Temple's bound for an excited level of H₉⁸⁺ as a piece of the square lattice

Nuclei 1–9, each of charge 1, are fixed in the xy plane at (0,0), (0,1), (1,1), (1,2), (2,1), (3,0), (3,1), (4,1) and (4,2), in units of 1.2. An electron in ℝ³, at distances r₁, …, r₉ from them, has H = −½Δ − 1/r₁ − … − 1/r₉ in atomic units. We enclose the lowest level E that transforms like x under C₂h, about the centroid, from a trial function's mean ⟨H⟩ and variance σ².

Bounds are rounded outwards (lower ones down, upper ones up), and gaps come from the printed numbers. Each basis's ⟨H⟩ and Eckart's numerator are rounded up, and ρ and Eckart's denominator down.

The point group C₂h makes the sites within {1,9}, {2,8}, {3,7} and {4,6} equivalent. The distances, which the sums use unrounded, are
site | to 1,9 | to 2,8 | to 3,7 | to 4,6 | to 5 | others' charge/distance, summed
1 | 5.37 | 1.2, 4.95 | 1.70, 3.79 | 2.68, 3.6 | 2.68 | 3.10
2 | 1.2, 4.95 | 4.8 | 1.2, 3.6 | 1.70, 3.79 | 2.4 | 3.62
3 | 1.70, 3.79 | 1.2, 3.6 | 2.4 | 1.2, 2.68 | 1.2 | 4.42
4 | 2.68, 3.6 | 1.70, 3.79 | 1.2, 2.68 | 3.39 | 1.70 | 3.59
5 | 2.68 (×2) | 2.4 (×2) | 1.2 (×2) | 1.70 (×2) | – | 4.42

All trial functions below have E's symmetry. If ρ is at most the next level of that symmetry, then ⟨(H−E)(H−ρ)⟩ ≥ 0, so E ≥ ⟨H⟩ − σ²/(ρ − ⟨H⟩) once ⟨H⟩ < ρ. Birman–Schwinger with N Sturmian shells on each of the 9 sites and a bounded tail certifies these floors under the first three such levels:
N | lowest | second | third | time
2 | −7.15 | −6.86 | −6.64 | 30 ms
4 | −5.03 | −4.24 | −3.83 | 40 ms
6 | −4.64 | −3.78 | −3.37 | 80 ms
8 | −4.57 | −3.70 | −3.24 | 0.3 s
11 | −4.544 | −3.671 | −3.200 | 2.5 s
So take ρ = −3.68.

As a first trial function u, add up
−e^(−0.3rᵢ²) + 2e^(−2.5rᵢ²) for i = 1, and its negative for i = 9;
5e^(−2.5rᵢ²) for i = 2, and its negative for i = 8;
6e^(−0.3rᵢ²) + 10e^(−2.5rᵢ²) for i = 3, and its negative for i = 7;
4e^(−2.5rᵢ²) for i = 4, and its negative for i = 6.
With T = −½Δ and V = T − H, normalized u has ⟨T⟩ = 1.216, ⟨V⟩ = 5.622, ‖Tu‖² = 4.02, 2⟨Tu,Vu⟩ = 17.80 and ⟨V²⟩ = 34.60. So ⟨H⟩ is in [−4.407, −4.406] and σ² = ‖Hu‖² − ⟨H⟩² ≈ 4.02 − 17.80 + 34.60 − 19.41, from unrounded integrals, is at most 1.41, which gives E ≥ −4.407 − 1.41/0.726 ≥ −6.35.

Now give each site Gaussians with exponents 0.025×2.5ʲ, j = 0–32 for s, 0–16 for p, 0–7 for d and 2–5 for f, and keep their combinations of that symmetry; the interval integrals take 57 s. Temple uses the Ritz vector, and Lehmann's bound is Temple's maximized over the basis, which grows in j or in angular momentum, whichever gives the smaller σ². The split is the percentage of σ² within 0.08 of a site, from 0.08 to 0.8, and beyond 0.8 (uncertified).
basis | size | ⟨H⟩ | σ² ≤ | split | Temple | Lehmann | its gap/(−E)
s, j≤4 | 20 | −4.478 | 1.04 | 41/52/7 | −5.79 | −5.69 | 27%
s, j≤7 | 32 | −4.522 | 0.490 | 76/21/3 | −5.11 | −5.06 | 12%
s, j≤11 | 48 | −4.524 | 0.146 | 52/36/12 | −4.70 | −4.69 | 3.7%
s, j≤16 | 68 | −4.5240 | 0.0776 | 11/67/22 | −4.616 | −4.611 | 1.9%
sp, j≤16 | 238 | −4.5351 | 0.0127 | 66/25/9 | −4.550 | −4.549 | 0.31%
sp, j≤21 | 258 | −4.53516 | 0.00539 | 21/59/20 | −4.5415 | −4.5403 | 0.11%
spd, j≤21 | 354 | −4.53545 | 0.00101 | 80/14/6 | −4.5367 | −4.5366 | 0.025%
spd, j≤26 | 374 | −4.535450 | 0.000302 | 35/46/19 | −4.53581 | −4.53574 | 0.0064%
spdf, j≤26 | 454 | −4.535457 | 0.000130 | 67/23/10 | −4.53561 | −4.53560 | 0.0032%
spdf, j≤32 | 478 | −4.5354573 | 5.34×10⁻⁵ | 19/57/24 | −4.535520 | −4.535507 | 0.0011%
In the last row Temple's bound is 5.34×10⁻⁵/0.855 ≈ 6.2×10⁻⁵ under ⟨H⟩, and beats the Sturmian floor −4.544.

Raising the top exponent from 15 to 596 divides σ² by 3.4 and lifts Temple's bound by 0.41, while the unrounded ⟨H⟩ moves by 0.001. A missing cusp costs variance in proportion to (charge × ψ)² at the site. The best ψ has |ψ| = 0.15 at {1,9}, |ψ| = 0.32 at {2,8}, |ψ| = 0.57 at {3,7}, |ψ| = 0.29 at {4,6} and |ψ| < 0.0001 at {5}, which, counting every site, predicts shares of 4%, 19%, 61%, 16% and <1%; within 0.08 of the sites, the row spd, j≤21 has 4%, 19%, 61%, 15% and <1%.

Leaving out some of the 478 functions moves the two unrounded bounds as follows:
left out | ⟨H⟩ rises by | Lehmann falls by
j>11 | 4.8×10⁻⁶ | 0.087
exponents up to 0.0625 | 7.3×10⁻⁸ | 3.6×10⁻⁷
p | 0.00056 | 0.014
d | 8.9×10⁻⁵ | 0.0016
f | 6.8×10⁻⁶ | 0.00014
those on {1,9} | 0.0016 | 0.0044
those on {2,8} | 0.0058 | 0.035
those on {3,7} | 0.021 | 0.45
those on {4,6} | 0.0054 | 0.010
those on {5} | 0.00010 | 0.0034

The second level's floor from N = 2, −6.86, is under E itself and can't serve as ρ. With ρ = −4.24 from N = 4, Temple's last gap would be 0.00018 in place of 6.2×10⁻⁵. Lehmann's method with two levels under ρ = −3.2 gives E ≥ −4.535489. Its floor for the second level of this symmetry, with the second Ritz value, puts that level in [−3.662467, −3.662417], which is [0.872990, 0.873072] above E. By Eckart's inequality, at most (⟨H⟩ − E)/(ρ − E) ≤ 3.2×10⁻⁵/0.855 ≤ 3.8×10⁻⁵ of the last Ritz vector's squared norm lies outside the true state. Altogether −4.535489 ≤ E ≤ −4.5354573.